LiH₃⁵⁺ as an irregular planar cluster: a lower bound from the local energy, built term by term

An electron moves around these fixed nuclei, with positions (x, y, z) in bohr:
  1: charge 3 at (−0.2, 0, 0)
  2: charge 1 at (0.8, −0.5, 0)
  3: charge 1 at (1.3, 0.8, 0)
  4: charge 1 at (2, −0.3, 0)
E is the ground-state energy. In atomic units, without the constant repulsion between the nuclei, H = −∇²/2 + V, where V is the sum over the nuclei of −(charge)/(distance from the nucleus). Write Δ for ∇².
A variational calculation with many Gaussians gives E ≈ −6.481 (computed). The task is to prove a lower bound without a basis set.

Terms that are alike share a coefficient, and are written as sums:
  Σ is over all the nuclei
  Σ_A is over nucleus 1
  Σ_B is over nucleus 2
  Σ_C is over nucleus 3
  Σ_D is over nucleus 4
  Σ_K is over the pair (1, 2), 1.1 apart
  Σ_L is over the pair (2, 4), 1.2 apart
  Σ_M is over the pair (3, 4), 1.3 apart
  Σ_O is over the pair (1, 3), 1.7 apart
  Σ_T is over the triple (2, 3, 4)
  Σ_U is over the triple (1, 2, 3)
Inside a sum, a, b and d are the electron's distances from the first, second and third nucleus. So |∇a| = 1 and Δa = 2/a, and c = ∇a·∇b is the cosine of the angle between the directions to the two nuclei. Also r² = x² + y² + z².

The local energy of φ = exp(−S) is
  W = Hφ/φ = V + ΔS/2 − |∇S|²/2.
For any state ψ, integration by parts gives ⟨ψ|H − W|ψ⟩ = ∫|∇ψ − ψ∇φ/φ|²/2 ≥ 0, so E ≥ inf W (Barta's inequality). Here S must be finite inside the region. It may have cusps, but no kink across a surface, which would add a delta function to W. W is concave in the coefficients of S, so optimizing them is a convex problem with one constraint for each configuration, and only a few constraints are active. Adding a multiple of f to S changes W at the rate Δf/2 − ∇S·∇f. It can raise the best bound by at most its coefficient times the sum of these rates, weighted by the active constraints' Lagrange multipliers. Limits are for ε → 0⁺. Where W diverges, the constraint is that its leading coefficient is not negative, and the rates are those of that coefficient. The rates use the printed coefficients. Multipliers and optimized values are only computed. The multipliers add up to 1, apart from those where W diverges, and negligible ones are left out. “Proved” means that W ≥ the bound was verified for all configurations by interval arithmetic on boxes, with 1/r as a coordinate far away, and with each pole bounded through its coefficient. Proved bounds are rounded down, and the gaps and their percentages come from the bounds and E as printed.

Start with S = α Σ_A(a) + β Σ_B(a) + γ Σ_C(a) + δ Σ_D(a), a product of orbitals on all the nuclei. W's poles at the nuclei must not be negative, so α ≥ 3, β ≥ 1, γ ≥ 1 and δ ≥ 1. But far away all the ∇a are parallel, so |∇S|² tends to at least 36, and the best bound is only −18. S needs each cusp only near its own nucleus.

Each new term comes from a scan of simple ones, with additive constants sized from the variational calculation. Every candidate in turn is added, with all the coefficients roughly optimized, and one is picked by how close its bound comes to the computed E, with a penalty for a long formula. The other candidates shown are sampled afterwards, favouring those that gain, but leaving out any that beat it or nearly tie. Pairs of the candidates shown are tried too, though some may be skipped. A pair is kept only if it looks clearly better than those tried that include the term picked and have no tiny coefficient. The search also tries dropping a term that it added earlier, or changing any additive constant in it. These tries are reported only when they are adopted.

Round 1. About 440 candidates are tried for a term ηf, including these:
  f = Σ_K(ln(0.2 + (a − b)²)), Δf = Σ_K(4(a − b)/(a(0.2 + (a − b)²)) − 4(a − b)/(b(0.2 + (a − b)²)) + 4(1 − c)/(0.2 + (a − b)²) + 8(a − b)²(c − 1)/(0.2 + (a − b)²)²).
  f = ln(Σ_A(exp(−4a)) + Σ_B(exp(−4a)) + 1.5 Σ_C(exp(−4a)) + Σ_D(exp(−4a))).
  f = x/(0.05 + r²), Δf = 8r²x/(0.05 + r²)³ − 10x/(0.05 + r²)².
  f = ln(Σ_A(exp(−1.5a)) + Σ_B(exp(−1.5a)) + Σ_C(exp(−1.5a)) + 0.5 Σ_D(exp(−1.5a))).
  f = Σ_K(ln(0.5 + (a − b)²)), Δf = Σ_K(4(a − b)/(a(0.5 + (a − b)²)) − 4(a − b)/(b(0.5 + (a − b)²)) + 4(1 − c)/(0.5 + (a − b)²) + 8(a − b)²(c − 1)/(0.5 + (a − b)²)²).
  f = ln(10 Σ_A(exp(−1.5a)) + Σ_B(exp(−1.5a)) + Σ_C(exp(−1.5a)) + Σ_D(exp(−1.5a))).
With all the coefficients optimized again:
  f | best η | bound
  Σ_K(ln(0.2 + (a − b)²)) | −0.38 | −12.19
  ln(Σ_A(exp(−4a)) + Σ_B(exp(−4a)) + 1.5 Σ_C(exp(−4a)) + Σ_D(exp(−4a))) | −0.26 | −6.91
  x/(0.05 + r²) | no gain (meaning under about 1% of what is left to gain)
  ln(Σ_A(exp(−1.5a)) + Σ_B(exp(−1.5a)) + Σ_C(exp(−1.5a)) + 0.5 Σ_D(exp(−1.5a))) | −1.1 | −6.84
  Σ_K(ln(0.5 + (a − b)²)) | −0.67 | −10.70
  ln(10 Σ_A(exp(−1.5a)) + Σ_B(exp(−1.5a)) + Σ_C(exp(−1.5a)) + Σ_D(exp(−1.5a))) | −2.2 | −6.59
Keep ln(10 Σ_A(exp(−1.5a)) + Σ_B(exp(−1.5a)) + Σ_C(exp(−1.5a)) + Σ_D(exp(−1.5a))), so that S = α Σ_A(a) + β Σ_B(a) + γ Σ_C(a) + δ Σ_D(a) + η ln(10 Σ_A(exp(−1.5a)) + Σ_B(exp(−1.5a)) + Σ_C(exp(−1.5a)) + Σ_D(exp(−1.5a))).
With η = −2.2, δ = 0.08, γ = −0.005, β = 0.007 and α = −0.16, E ≥ −6.595 is proved, which leaves a gap of 0.11 to the computed E.
At the optimum, the active constraints are:
  (1) (0.24, −0.07, 0.4), 0.60 from nucleus 1: multiplier 0.6
  (2) (−0.41, 0.06, 0), 0.22 from nucleus 1: multiplier 0.4

Round 2. About 430 candidates are tried for a term ζf, including these:
  f = Σ_K(a/(a + b)), Δf = Σ_K(2/(a(a + b)) − 2(2 + c)/(a + b)² − 2a/(b(a + b)²) + 4a(1 + c)/(a + b)³).
  f = ln(Σ(a)), for which, with m for the sum, ∇m = Σ((1)∇a), Δm = Σ(2/a) and Δf = Δm/m − |∇m|²/m².
  f = ln(Σ_A(exp(−3a)) + 0.1 Σ_B(exp(−3a)) + Σ_C(exp(−3a)) + Σ_D(exp(−3a))).
  f = Σ_K(a/(1 + b)), Δf = Σ_K(2/(a(1 + b)) − 2a/(b(1 + b)²) − 2c/(1 + b)² + 2a/(1 + b)³).
With all the coefficients optimized again:
  f | rates at (1), (2) | weighted sum | best ζ | bound
  Σ_K(a/(a + b)) | −0.92, 0.38 | −0.4 | −0.11 | −6.551
  ln(Σ(a)) | 0.65, −1.2 | −0.09 | −0.39 | −6.580
  ln(Σ_A(exp(−3a)) + 0.1 Σ_B(exp(−3a)) + Σ_C(exp(−3a)) + Σ_D(exp(−3a))) | 3.36, −3.95 | 0.44 | 0.080 | −6.573
  Σ_K(a/(1 + b)) | −0.65, 0.52 | −0.18 | −0.39 | −6.538
Keep Σ_K(a/(1 + b)), so that S = α Σ_A(a) + β Σ_B(a) + γ Σ_C(a) + δ Σ_D(a) + η ln(10 Σ_A(exp(−1.5a)) + Σ_B(exp(−1.5a)) + Σ_C(exp(−1.5a)) + Σ_D(exp(−1.5a))) + ζ Σ_K(a/(1 + b)).
With ζ = −0.4, η = −1.7, δ = 0.09, γ = 0, β = −0.003 and α = 0.73, E ≥ −6.541 is proved, which leaves a gap of 0.060.
At the optimum, the active constraints are:
  (1) (0.15, 0.42, 0.33), 0.64 from nucleus 1: multiplier 0.4
  (2) (−0.38, −0.09, 0), 0.20 from nucleus 1: multiplier 0.32
  (3) (0.01, −0.27, 0), 0.34 from nucleus 1: multiplier 0.22
  (4) (0.87, −1.04, 0), 0.54 from nucleus 2: multiplier 0.06

Round 3. About 430 candidates are tried for a term κf, including these:
  f = Σ_L((a − b)⁴), Δf = Σ_L(8(a − b)³/a − 8(a − b)³/b + 24(1 − c)(a − b)²).
  f = ln(Σ(exp(−4a))), for which, with m for the sum, ∇m = Σ((−4 exp(−4a))∇a), Δm = Σ((16 − 8/a) exp(−4a)) and Δf = Δm/m − |∇m|²/m².
  f = ln(Σ_A(exp(−3a)) + Σ_B(exp(−3a)) + 0.7 Σ_C(exp(−3a)) + Σ_D(exp(−3a))).
  f = ln(Σ(exp(−3a))), for which, with m for the sum, ∇m = Σ((−3 exp(−3a))∇a), Δm = Σ((9 − 6/a) exp(−3a)) and Δf = Δm/m − |∇m|²/m².
With all the coefficients optimized again:
  f | rates at (1), (2), (3), (4) | weighted sum | best κ | bound
  Σ_L((a − b)⁴) | 4.1, −4.6, −7.4, 7.2 | −1.0 | −0.0056 | −6.535
  ln(Σ(exp(−4a))) | 6.2, −6.9, 0.82, 3.9 | 0.69 | 0.015 | −6.533
  ln(Σ_A(exp(−3a)) + Σ_B(exp(−3a)) + 0.7 Σ_C(exp(−3a)) + Σ_D(exp(−3a))) | 4.3, −4.8, 0.15, 3.1 | 0.40 | 0.033 | −6.530
  ln(Σ(exp(−3a))) | 4.2, −4.8, 0.17, 3.1 | 0.37 | 0.035 | −6.529
Keep ln(Σ(exp(−3a))), so that S = α Σ_A(a) + β Σ_B(a) + γ Σ_C(a) + δ Σ_D(a) + η ln(10 Σ_A(exp(−1.5a)) + Σ_B(exp(−1.5a)) + Σ_C(exp(−1.5a)) + Σ_D(exp(−1.5a))) + ζ Σ_K(a/(1 + b)) + κ ln(Σ(exp(−3a))).
With κ = 0.04, ζ = −0.4, η = −2.05, δ = 0.08, γ = −0.003, β = −0.004 and α = 0.337, E ≥ −6.531 is proved, which leaves a gap of 0.050.
At the optimum, the active constraints are:
  (1) (0, 0.48, 0.16), 0.54 from nucleus 1: multiplier 0.4
  (2) (−0.29, −0.19, 0), 0.21 from nucleus 1: multiplier 0.41
  (3) (0.71, −1.08, 0), 0.59 from nucleus 2: multiplier 0.1
  (4) (0.38, −0.14, 0), 0.55 from nucleus 2: multiplier 0.09

Round 4. About 420 candidates are tried for a term νf, including these:
  f = ln(Σ(1/(0.2 + a)²)), for which, with m for the sum, ∇m = Σ((−2/(0.2 + a)³)∇a), Δm = Σ(6/(0.2 + a)⁴ − 4/(a(0.2 + a)³)) and Δf = Δm/m − |∇m|²/m².
  f = Σ_O(b/(0.1 + a)), Δf = Σ_O(2/(b(0.1 + a)) − 2b/(a(0.1 + a)²) − 2c/(0.1 + a)² + 2b/(0.1 + a)³).
  f = Σ_M(1/(0.5 + ab)), Δf = Σ_M(−2a/(b(0.5 + ab)²) − 2b/(a(0.5 + ab)²) − 2c/(0.5 + ab)² + 2a²/(0.5 + ab)³ + 2b²/(0.5 + ab)³ + 4abc/(0.5 + ab)³).
  f = Σ_O((a − b)²/(a + b)²), Δf = Σ_O(4(a − b)/(a(a + b)²) − 4(a − b)/(b(a + b)²) + 4(1 − c)/(a + b)² − 4(a − b)²/(a(a + b)³) − 4(a − b)²/(b(a + b)³) + 12(1 + c)(a − b)²/(a + b)⁴).
  f = Σ_O(ln(0.5 + (a − b)²)), Δf = Σ_O(4(a − b)/(a(0.5 + (a − b)²)) − 4(a − b)/(b(0.5 + (a − b)²)) + 4(1 − c)/(0.5 + (a − b)²) + 8(a − b)²(c − 1)/(0.5 + (a − b)²)²).
  f = Σ_T(ln(a² + b² + d²)).
  f = Σ_U(abd/(a + b + d)³).
With all the coefficients optimized again:
  f | rates at (1), (2), (3), (4) | weighted sum | best ν | bound
  ln(Σ(1/(0.2 + a)²)) | 4.0, −0.57, 3.4, −0.067 | 1.7 | 0.0031 | −6.526
  Σ_O(b/(0.1 + a)) | 13, 14, 0.90, 9.2 | 12 | 0.00011 | −6.528
  Σ_M(1/(0.5 + ab)) | −0.20, 0.40, 0.39, −0.69 | 0.061 | 0.060 | −6.528
  Σ_O((a − b)²/(a + b)²) | 2.2, −0.96, 0.19, 1.7 | 0.66 | 0.016 | −6.523
  Σ_O(ln(0.5 + (a − b)²)) | 4.1, −4.0, 0.61, 3.5 | 0.38 | 0.011 | −6.527
  Σ_T(ln(a² + b² + d²)) | 0.30, −1.4, −1.4, 3.8 | −0.25 | −0.028 | −6.526
  Σ_U(abd/(a + b + d)³) | −0.074, 0.033, −0.030, −0.056 | −0.024 | −0.37 | −6.524
Keep Σ_O((a − b)²/(a + b)²), so that S = α Σ_A(a) + β Σ_B(a) + γ Σ_C(a) + δ Σ_D(a) + η ln(10 Σ_A(exp(−1.5a)) + Σ_B(exp(−1.5a)) + Σ_C(exp(−1.5a)) + Σ_D(exp(−1.5a))) + ζ Σ_K(a/(1 + b)) + κ ln(Σ(exp(−3a))) + ν Σ_O((a − b)²/(a + b)²).
With ν = 0.016, κ = 0.03, ζ = −0.38, η = −2, δ = 0.1, γ = −0.009, β = −0.018 and α = 0.392, E ≥ −6.525 is proved, which leaves a gap of 0.044.
At the optimum, the active constraints are:
  (1) (0.07, 0.42, 0.53), 0.73 from nucleus 1: multiplier 0.535
  (2) (−0.3, −0.11, 0), 0.15 from nucleus 1: multiplier 0.26
  (3) (0.31, −0.28, 0), 0.54 from nucleus 2: multiplier 0.13
  (4) (−0.17, −0.24, 0), 0.24 from nucleus 1: multiplier 0.05
  (5) (0.64, −1.12, 0), 0.64 from nucleus 2: multiplier 0.02
  (6) (0.43, −0.27, 0.57), 0.72 from nucleus 2: multiplier 0.005

Round 5. About 410 candidates are tried for a term τf, including these:
  f = √(0.2 + r²), Δf = 3/√(0.2 + r²) − r²/((0.2 + r²)√(0.2 + r²)).
  f = Σ_M(ab/(a + b)), Δf = Σ_M(2a/(b(a + b)) + 2b/(a(a + b)) + 2c/(a + b) − 2a(2 + c)/(a + b)² − 2b(2 + c)/(a + b)² + 4ab(1 + c)/(a + b)³).
  f = Σ_K(a/(a + b)).
  f = y²/(0.5 + r²)², Δf = 2/(0.5 + r²)² − 28y²/(0.5 + r²)³ + 24r²y²/(0.5 + r²)⁴.
  f = ln(Σ(exp(−6a))), for which, with m for the sum, ∇m = Σ((−6 exp(−6a))∇a), Δm = Σ((36 − 12/a) exp(−6a)) and Δf = Δm/m − |∇m|²/m².
  f = z²/(0.05 + r²), Δf = 2/(0.05 + r²) − 14z²/(0.05 + r²)² + 8r²z²/(0.05 + r²)³.
With all the coefficients optimized again:
  f | rates at (1), (2), (3), (4), (5), (6) | weighted sum | best τ | bound
  √(0.2 + r²) | −1.0, 0.78, 0.55, 1.3, −1.9, −0.99 | −0.24 | −0.076 | −6.513
  Σ_M(ab/(a + b)) | 0.354, −1.09, 0.791, −0.188, −0.381, 0.284 | −0.0068 | no gain
  Σ_K(a/(a + b)) | −0.430, 1.86, −2.13, 0.241, 0.122, −0.612 | −0.012 | no gain
  y²/(0.5 + r²)² | −0.60, 0.96, −1.1, −3.9, 0.12, 0.54 | −0.40 | −0.0025 | −6.522
  ln(Σ(exp(−6a))) | 10.4, −21.6, 5.13, −6.80, 5.39, 5.70 | 0.41 | no gain
  z²/(0.05 + r²) | −2.0, 6.6, 4.5, 7.3, 0.58, −1.6 | 1.6 | 0.0010 | −6.521
Keep √(0.2 + r²), so that S = α Σ_A(a) + β Σ_B(a) + γ Σ_C(a) + δ Σ_D(a) + η ln(10 Σ_A(exp(−1.5a)) + Σ_B(exp(−1.5a)) + Σ_C(exp(−1.5a)) + Σ_D(exp(−1.5a))) + ζ Σ_K(a/(1 + b)) + κ ln(Σ(exp(−3a))) + ν Σ_O((a − b)²/(a + b)²) + τ√(0.2 + r²).
With τ = −0.08, ν = 0.048, κ = 0.02, ζ = −0.27, η = −1.94, δ = 0.106, γ = −0.003, β = 0.0036 and α = 0.473, E ≥ −6.514 is proved, which leaves a gap of 0.033.
At the optimum, the active constraints are:
  (1) (−0.4, 0.21, 0), 0.29 from nucleus 1: multiplier 0.35
  (2) (0.04, −0.21, 0), 0.32 from nucleus 1: multiplier 0.27
  (3) (−0.02, 0.34, 0.55), 0.67 from nucleus 1: multiplier 0.21
  (4) (0.65, −1.01, 0), 0.53 from nucleus 2: multiplier 0.09
  (5) (0.42, −0.32, 0.57), 0.71 from nucleus 2: multiplier 0.08
  (6) (ε − 0.2, 0, 0), on nucleus 1: εW → α − 1.46η + 0.472ζ − 2.88κ − 2.35ν − 3 (to three digits), multiplier 0.4

Round 6. Try other constants in the term Σ_K(a/(1 + b)), written as Σ_K(a/(k + b)):
  k = 0.2: −6.535
  k = 0.5: −6.524
  k = 3: −6.507
  k = 5: −6.510
Keep k = 3, so that S = α Σ_A(a) + β Σ_B(a) + γ Σ_C(a) + δ Σ_D(a) + η ln(10 Σ_A(exp(−1.5a)) + Σ_B(exp(−1.5a)) + Σ_C(exp(−1.5a)) + Σ_D(exp(−1.5a))) + ζ Σ_K(a/(3 + b)) + κ ln(Σ(exp(−3a))) + ν Σ_O((a − b)²/(a + b)²) + τ√(0.2 + r²).
With τ = −0.07, ν = 0.037, κ = 0.023, ζ = −1.2, η = −1.91, δ = 0.07, γ = 0.01, β = 0.0266 and α = 0.6634, E ≥ −6.509 is proved, which leaves a gap of 0.028.
At the optimum, the active constraints are:
  (1) (−0.12, −0.1, 0.27), 0.30 from nucleus 1: multiplier 0.49
  (2) (−0.06, 0.64, 0.5), 0.82 from nucleus 1: multiplier 0.32
  (3) (−0.39, 0.03, 0), 0.19 from nucleus 1: multiplier 0.1
  (4) (0.49, −0.36, 0.34), 0.48 from nucleus 2: multiplier 0.05
  (5) (0.71, −0.74, 0), 0.26 from nucleus 2: multiplier 0.04
  (6) (ε − 0.2, 0, 0), on nucleus 1: εW → α − 1.46η + 0.243ζ − 2.88κ − 2.35ν − 3 (to three digits), multiplier 0.29

Round 7. About 410 candidates are tried for a term ξf, including these:
  f = Σ_C(√(0.5 + a²)), Δf = Σ_C(3/√(0.5 + a²) − a²/((0.5 + a²)√(0.5 + a²))).
  f = Σ_O(ln(a + b)), Δf = Σ_O(2/(a(a + b)) + 2/(b(a + b)) − 2(1 + c)/(a + b)²).
  f = Σ_K(ln(0.5 + (a − b)²)).
  f = x²y²/(0.5 + r²)², Δf = 2x²/(0.5 + r²)² + 2y²/(0.5 + r²)² − 44x²y²/(0.5 + r²)³ + 24r²x²y²/(0.5 + r²)⁴.
  f = x²/(0.2 + r²)², Δf = 2/(0.2 + r²)² − 28x²/(0.2 + r²)³ + 24r²x²/(0.2 + r²)⁴.
  f = Σ_K(ln(0.2 + (a − b)²)).
With all the coefficients optimized again:
  f | rates at (1), (2), (3), (4), (5), (6) | weighted sum | best ξ | bound
  Σ_C(√(0.5 + a²)) | 0.16, 0.53, −2.0, 0.43, −0.99, 0 | 0.030 | 0.25 | −6.5019
  Σ_O(ln(a + b)) | 0.00018, −0.76, −0.50, −0.47, −1.1, 0.59 | −0.19 | −0.057 | −6.5011
  Σ_K(ln(0.5 + (a − b)²)) | 0.90, 0.29, −5.6, −1.6, −5.2, −1.3 | −0.69 | −0.0039 | −6.5058
  x²y²/(0.5 + r²)² | 0.053, 0.30, 0.34, −0.32, −0.92, 0 | 0.10 | 0.0048 | −6.5071
  x²/(0.2 + r²)² | 9.0, 1.4, −25, −0.44, 1.2, 0 | 2.4 | 0.00026 | −6.5069
  Σ_K(ln(0.2 + (a − b)²)) | −0.0031, 0.013, −6.7, −6.1, −7.2, −1.5 | −1.7 | −0.0013 | −6.5063
Keep Σ_O(ln(a + b)), so that S = α Σ_A(a) + β Σ_B(a) + γ Σ_C(a) + δ Σ_D(a) + η ln(10 Σ_A(exp(−1.5a)) + Σ_B(exp(−1.5a)) + Σ_C(exp(−1.5a)) + Σ_D(exp(−1.5a))) + ζ Σ_K(a/(3 + b)) + κ ln(Σ(exp(−3a))) + ν Σ_O((a − b)²/(a + b)²) + τ√(0.2 + r²) + ξ Σ_O(ln(a + b)).
With ξ = −0.06, τ = −0.04, ν = 0.025, κ = 0.018, ζ = −1.15, η = −1.93, δ = 0.076, γ = 0.038, β = 0.0133 and α = 0.615, E ≥ −6.502 is proved, which leaves a gap of 0.021.

In all, S = 0.615 Σ_A(a) + 0.0133 Σ_B(a) + 0.038 Σ_C(a) + 0.076 Σ_D(a) − 1.93 ln(10 Σ_A(exp(−1.5a)) + Σ_B(exp(−1.5a)) + Σ_C(exp(−1.5a)) + Σ_D(exp(−1.5a))) − 1.15 Σ_K(a/(3 + b)) + 0.018 ln(Σ(exp(−3a))) + 0.025 Σ_O((a − b)²/(a + b)²) − 0.04√(0.2 + r²) − 0.06 Σ_O(ln(a + b))
gives E ≥ −6.502. The gap is 0.32% of the binding energy, −E.